The zero-point energy of springs on a graph of six sites and seven bonds

Each site has a position x and a momentum p = −i∂/∂x. Enclose the lowest eigenvalue E₀ of
  (a) 2H = Σ pᵢ² + x₁² + x₂² + x₃² + 4x₄² + 4x₅² + x₆² + 2(x₁ − x₂)² + 2(x₂ − x₃)² + 3(x₂ − x₄)² + 3(x₂ − x₅)² + 2(x₂ − x₆)² + (x₄ − x₆)² + (x₅ − x₆)²
  (b) 2H = Σ pᵢ² + 3x₁² + 4x₂² + 3x₃² + 2x₄² + 2x₅² + 4x₆² + 4(x₁ − x₂)² + 4(x₂ − x₃)² + (x₂ − x₄)² + (x₂ − x₅)² + (x₂ − x₆)² + (x₄ − x₆)² + (x₅ − x₆)²

Bounds are rounded outwards (lower ones down, upper ones up), and the rounded matrix W has its diagonal lowered where the proof needs it. Percentages come from the rounded numbers as printed.

(a) The potential is xᵀKx/2, with K = [[3, −2, 0, 0, 0, 0], [−2, 13, −2, −3, −3, −2], [0, −2, 3, 0, 0, 0], [0, −3, 0, 8, 0, −1], [0, −3, 0, 0, 8, −1], [0, −2, 0, −1, −1, 5]]. Dropping the springs gives E₀ ≥ 4, and a product of Gaussians gives E₀ ≤ ½Σ√Kᵢᵢ = 2√2 + √3 + √5/2 + √13/2 ≤ 7.4813. The exact answer is ½ tr √K, so let W be a rounded, symmetric √K. With A = ∇ + Wx and R = K − W², 2H = A†·A + ΣWᵢᵢ + xᵀRx. If R is diagonally dominant then R ⪰ 0, and ½ tr W is a lower bound. The energy of the state exp(−xᵀWx/2) exceeds that by ¼ tr(RW⁻¹), which is at most (tr R)/(4w) if W ⪰ w > 0.

Keeping only the diagonal and the bonds, take W = [[1.4, −0.4, 0, 0, 0, 0], [−0.4, 3.3, −0.4, −0.5, −0.5, −0.4], [0, −0.4, 1.4, 0, 0, 0], [0, −0.5, 0, 2.5, 0, −0.2], [0, −0.5, 0, 0, 2.5, −0.2], [0, −0.4, 0, −0.2, −0.2, 1.9]].
Then R = [[0.88, −0.12, −0.16, −0.2, −0.2, −0.16], [−0.12, 1.13, −0.12, −0.18, −0.18, −0.12], [−0.16, −0.12, 0.88, −0.2, −0.2, −0.16], [−0.2, −0.18, −0.2, 1.46, −0.29, −0.32], [−0.2, −0.18, −0.2, −0.29, 1.46, −0.32], [−0.16, −0.12, −0.16, −0.32, −0.32, 1.15]], whose diagonal dominates by 0.04, 0.41, 0.04, 0.27, 0.27, 0.07. So E₀ ≥ 6.5. Gershgorin's discs give w = 1, and E₀ ≤ 6.5 + 6.96/(4·1) = 8.24, which does not improve on the earlier upper bound.

Take W = [[1.6, −0.4, −0.06, −0.06, −0.06, −0.06], [−0.4, 3.38, −0.4, −0.5, −0.5, −0.4], [−0.06, −0.4, 1.6, −0.06, −0.06, −0.06], [−0.06, −0.5, −0.06, 2.72, −0.06, −0.24], [−0.06, −0.5, −0.06, −0.06, 2.72, −0.24], [−0.06, −0.4, −0.06, −0.24, −0.24, 2.1]].
Then R = [[0.2656, −0.116, 0.0212, 0.0376, 0.0376, 0.0296], [−0.116, 0.5956, −0.116, −0.124, −0.124, −0.096], [0.0212, −0.116, 0.2656, 0.0376, 0.0376, 0.0296], [0.0376, −0.124, 0.0376, 0.2832, 0.0116, −0.0648], [0.0376, −0.124, 0.0376, 0.0116, 0.2832, −0.0648], [0.0296, −0.096, 0.0296, −0.0648, −0.0648, 0.3076]], whose diagonal dominates by 0.0236, 0.0196, 0.0236, 0.0076, 0.0076, 0.0228. So E₀ ≥ 7.06. Gershgorin's discs give w = 0.96, and E₀ ≤ 7.06 + 2.0008/(4·0.96) ≤ 7.5811, which does not improve on the earlier upper bound.

Hence 7.06 ≤ E₀ ≤ 7.4813, a gap of 12% of the upper bound on what the springs add (7.4813 − 4 = 3.4813). Numerically (uncertified) E₀ ≈ 7.2656, so the upper bound has 51% of the slack.

(b) Now K = [[7, −4, 0, 0, 0, 0], [−4, 15, −4, −1, −1, −1], [0, −4, 7, 0, 0, 0], [0, −1, 0, 4, 0, −1], [0, −1, 0, 0, 4, −1], [0, −1, 0, −1, −1, 7]]. Without springs, E₀ ≥ 2 + √2 + √3 ≥ 5.1462, and a product of Gaussians gives E₀ ≤ ½Σ√Kᵢᵢ = 2 + 3√7/2 + √15/2 ≤ 7.9052.

Keeping only the diagonal and the bonds, take W = [[2.3, −0.6, 0, 0, 0, 0], [−0.6, 3.6, −0.6, −0.2, −0.2, −0.2], [0, −0.6, 2.3, 0, 0, 0], [0, −0.2, 0, 1.8, 0, −0.2], [0, −0.2, 0, 0, 1.8, −0.2], [0, −0.2, 0, −0.2, −0.2, 2.4]].
Then R = [[1.35, −0.46, −0.36, −0.12, −0.12, −0.12], [−0.46, 1.2, −0.46, 0.04, 0.04, 0.12], [−0.36, −0.46, 1.35, −0.12, −0.12, −0.12], [−0.12, 0.04, −0.12, 0.68, −0.08, −0.2], [−0.12, 0.04, −0.12, −0.08, 0.68, −0.2], [−0.12, 0.12, −0.12, −0.2, −0.2, 1.12]], whose diagonal dominates by 0.17, 0.08, 0.17, 0.12, 0.12, 0.36. So E₀ ≥ 7.1. Gershgorin's discs give w = 1.4, and E₀ ≤ 7.1 + 6.38/(4·1.4) = 2307/280 ≤ 8.2393, which does not improve on the earlier upper bound.

Take W = [[2.52, −0.64, −0.08, −0.02, −0.02, −0.02], [−0.64, 3.7, −0.64, −0.18, −0.18, −0.18], [−0.08, −0.64, 2.52, −0.02, −0.02, −0.02], [−0.02, −0.18, −0.02, 1.92, −0.02, −0.22], [−0.02, −0.18, −0.02, −0.02, 1.92, −0.22], [−0.02, −0.18, −0.02, −0.22, −0.22, 2.58]].
Then R = [[0.2324, −0.0812, −0.0076, −0.0328, −0.0328, −0.0236], [−0.0812, 0.3936, −0.0812, −0.0572, −0.0572, 0.0256], [−0.0076, −0.0812, 0.2324, −0.0328, −0.0328, −0.0236], [−0.0328, −0.0572, −0.0328, 0.2316, −0.0048, −0.0476], [−0.0328, −0.0572, −0.0328, −0.0048, 0.2316, −0.0476], [−0.0236, 0.0256, −0.0236, −0.0476, −0.0476, 0.2136]], whose diagonal dominates by 0.0544, 0.0912, 0.0544, 0.0564, 0.0564, 0.0456. So E₀ ≥ 7.58. Gershgorin's discs give w = 1.46, and E₀ ≤ 7.58 + 1.5352/(4·1.46) ≤ 7.8429.

Hence 7.58 ≤ E₀ ≤ 7.8429, a gap of 9.7% of the upper bound on what the springs add (7.8429 − 5.1462 = 2.6967). Numerically E₀ ≈ 7.7276, so the lower bound has 56% of the slack.